Replacing the long-range repulsion in a 12-dot piece of the triangular lattice by a short-range lower bound

The dots, with one orbital each, lie on a triangular grid:

       1       2   3
 4   5   6       7
       8   9  10
    11  12

The 17 nearest-neighbour bonds are 2–3, 4–5–6, 8–9–10, 11–12, 1–5, 1–6, 2–7, 3–7, 5–8, 6–8, 6–9, 7–10, 8–11, 8–12 and 9–12. The Hamiltonian is H = −t Σ hᵢⱼ + U Σ nᵢ↑nᵢ↓ + Σ Vᵢⱼnᵢnⱼ, where hᵢⱼ = Σσ (c†ᵢσ cⱼσ + h.c.) hops along a bond. Here t = 1 and U = 4, so energies are in units of t. The last sum has each pair of dots once. At r spacings apart, Vᵢⱼ is 2/r rounded to 0.01.

E₀ is the lowest energy of this finite extended Hubbard model with three electrons. How much of the repulsion can a short-range model keep, while staying below it as an operator?

Bounds are rounded outwards (lower ones down, upper ones up), and the uniform repulsion W is rounded down. Errors come from the printed numbers.

Up to one-body terms the repulsion is ½Σᵢⱼ Vᵢⱼnᵢnⱼ, with Vᵢᵢ = U. Some of its rows are:
dot 1: 4.00, 1.00, 0.67, 1.15, 2.00, 2.00, 0.76, 1.15, 1.00, 0.76, 0.76, 0.76
dot 2: 1.00, 4.00, 2.00, 0.55, 0.76, 1.15, 2.00, 0.76, 1.00, 1.15, 0.55, 0.67
dot 3: 0.67, 2.00, 4.00, 0.44, 0.55, 0.76, 2.00, 0.58, 0.76, 1.00, 0.46, 0.55
dot 4: 1.15, 0.55, 0.44, 4.00, 2.00, 1.00, 0.50, 1.15, 0.76, 0.55, 1.00, 0.76
dot 5: 2.00, 0.76, 0.55, 2.00, 4.00, 2.00, 0.67, 2.00, 1.15, 0.76, 1.15, 1.00
dot 6: 2.00, 1.15, 0.76, 1.00, 2.00, 4.00, 1.00, 2.00, 2.00, 1.15, 1.00, 1.15

Put xᵢ = nᵢ − ρᵢ, with ρ = (0.15, 0.26, 0.35, 0.06, 0.32, 0.31, 0.34, 0.44, 0.26, 0.08, 0.17, 0.26) rounded from the density of H's numerical ground state, so that Σxᵢ = 0; all eigenvalues below are on such neutral vectors. If V − W is positive semidefinite on them, dropping ½x·(V − W)x can only lower the energy. This is Onsager's argument, and it leaves the repulsion W and a one-body potential. The simpler model's ground state, tried in the full H, also gives an upper bound. A uniform on-site W can be as large as V's least eigenvalue, 1.222, whose charge pattern is (0.03, 0.03, 0.06, 0.16, −0.40, 0.25, −0.23, 0.39, −0.58, 0.35, −0.24, 0.18). With W = 1.22, the dropped term's mean in H's numerical ground state is spread over V's eigenvectors as follows.

eigenvalue v | ⟨x²⟩ along it | ½(v − 1.22)⟨x²⟩
1.222 | 0.2662 | 0.0003
1.350 | 0.2967 | 0.019
1.568 | 0.2662 | 0.046
1.739 | 0.2579 | 0.067
1.973 | 0.2908 | 0.109
2.153 | 0.2506 | 0.117
2.408 | 0.1928 | 0.115
3.156 | 0.1243 | 0.120
3.826 | 0.1582 | 0.206
5.108 | 0.1460 | 0.284
6.870 | 0.0216 | 0.061

A small semidefinite program then chooses, for each of three ranges, a W that is positive semidefinite on neutral vectors and makes that mean nearly least, and V − W ⪰ 0 is checked exactly after rounding. The longest-ranged W is not shown. The table has each entry where some W isn't 0.

dot or pair | V | W on-site | W up to one bond
1 | 4.00 | 1.49 | 2.59
2 | 4.00 | 1.99 | 2.48
3 | 4.00 | 1.88 | 3.11
4 | 4.00 | 1.64 | 2.40
5 | 4.00 | 1.17 | 2.76
6 | 4.00 | 1.35 | 2.44
7 | 4.00 | 1.61 | 2.67
8 | 4.00 | 1.26 | 2.59
9 | 4.00 | 0.89 | 2.25
10 | 4.00 | 0.67 | 2.36
11 | 4.00 | 1.57 | 2.71
12 | 4.00 | 1.64 | 2.77
1–5 | 2.00 | 0 | 0.89
1–6 | 2.00 | 0 | 0.70
2–3 | 2.00 | 0 | 0.92
2–7 | 2.00 | 0 | 0.74
3–7 | 2.00 | 0 | 1.01
4–5 | 2.00 | 0 | 0.83
5–6 | 2.00 | 0 | 0.79
5–8 | 2.00 | 0 | 0.74
6–8 | 2.00 | 0 | 0.66
6–9 | 2.00 | 0 | 0.56
7–10 | 2.00 | 0 | 0.70
8–9 | 2.00 | 0 | 0.62
8–11 | 2.00 | 0 | 0.81
8–12 | 2.00 | 0 | 0.80
9–10 | 2.00 | 0 | 0.61
9–12 | 2.00 | 0 | 0.65
11–12 | 2.00 | 0 | 0.93

Each interacting model's energy is certified by Cholesky factorization in every spin sector, in about 0.05 s. The best determinant found gives −5.522, which is 0.132 above the last row's upper bound. Errors are measured from that bound, as shares of this correlation energy.

W | largest eigenvalue of V − W | dropped term's mean in H's state | Σ⟨nᵢ↑nᵢ↓⟩ in the simpler model | E₀ ≥ | E₀ ≤ | lower bound's error
none (Hartree) | 6.87 | 2.531 | 0.14 | −8.369 | −5.360 | 2057%
uniform on-site | 5.65 | 1.144 | 0.11 | −6.885 | −5.541 | 933%
on-site | 5.30 | 0.892 | 0.11 | −6.654 | −5.498 | 758%
up to one bond | 2.36 | 0.234 | 0.08 | −5.896 | −5.646 | 183%
up to two bonds | 1.82 | 0.131 | 0.08 | −5.788 | −5.651 | 102%
all of V | 0.00 | 0.000 | 0.08 | −5.655 | −5.654 | –

Cutting V off in the fluctuations x, while keeping the one-body potential, isn't safe. Taking U alone or U and the bonds' Vᵢⱼ as W leaves least eigenvalues of −2.78 and −2.97 in V − W, and gives energies of about −3.684 and −5.408, both above E₀.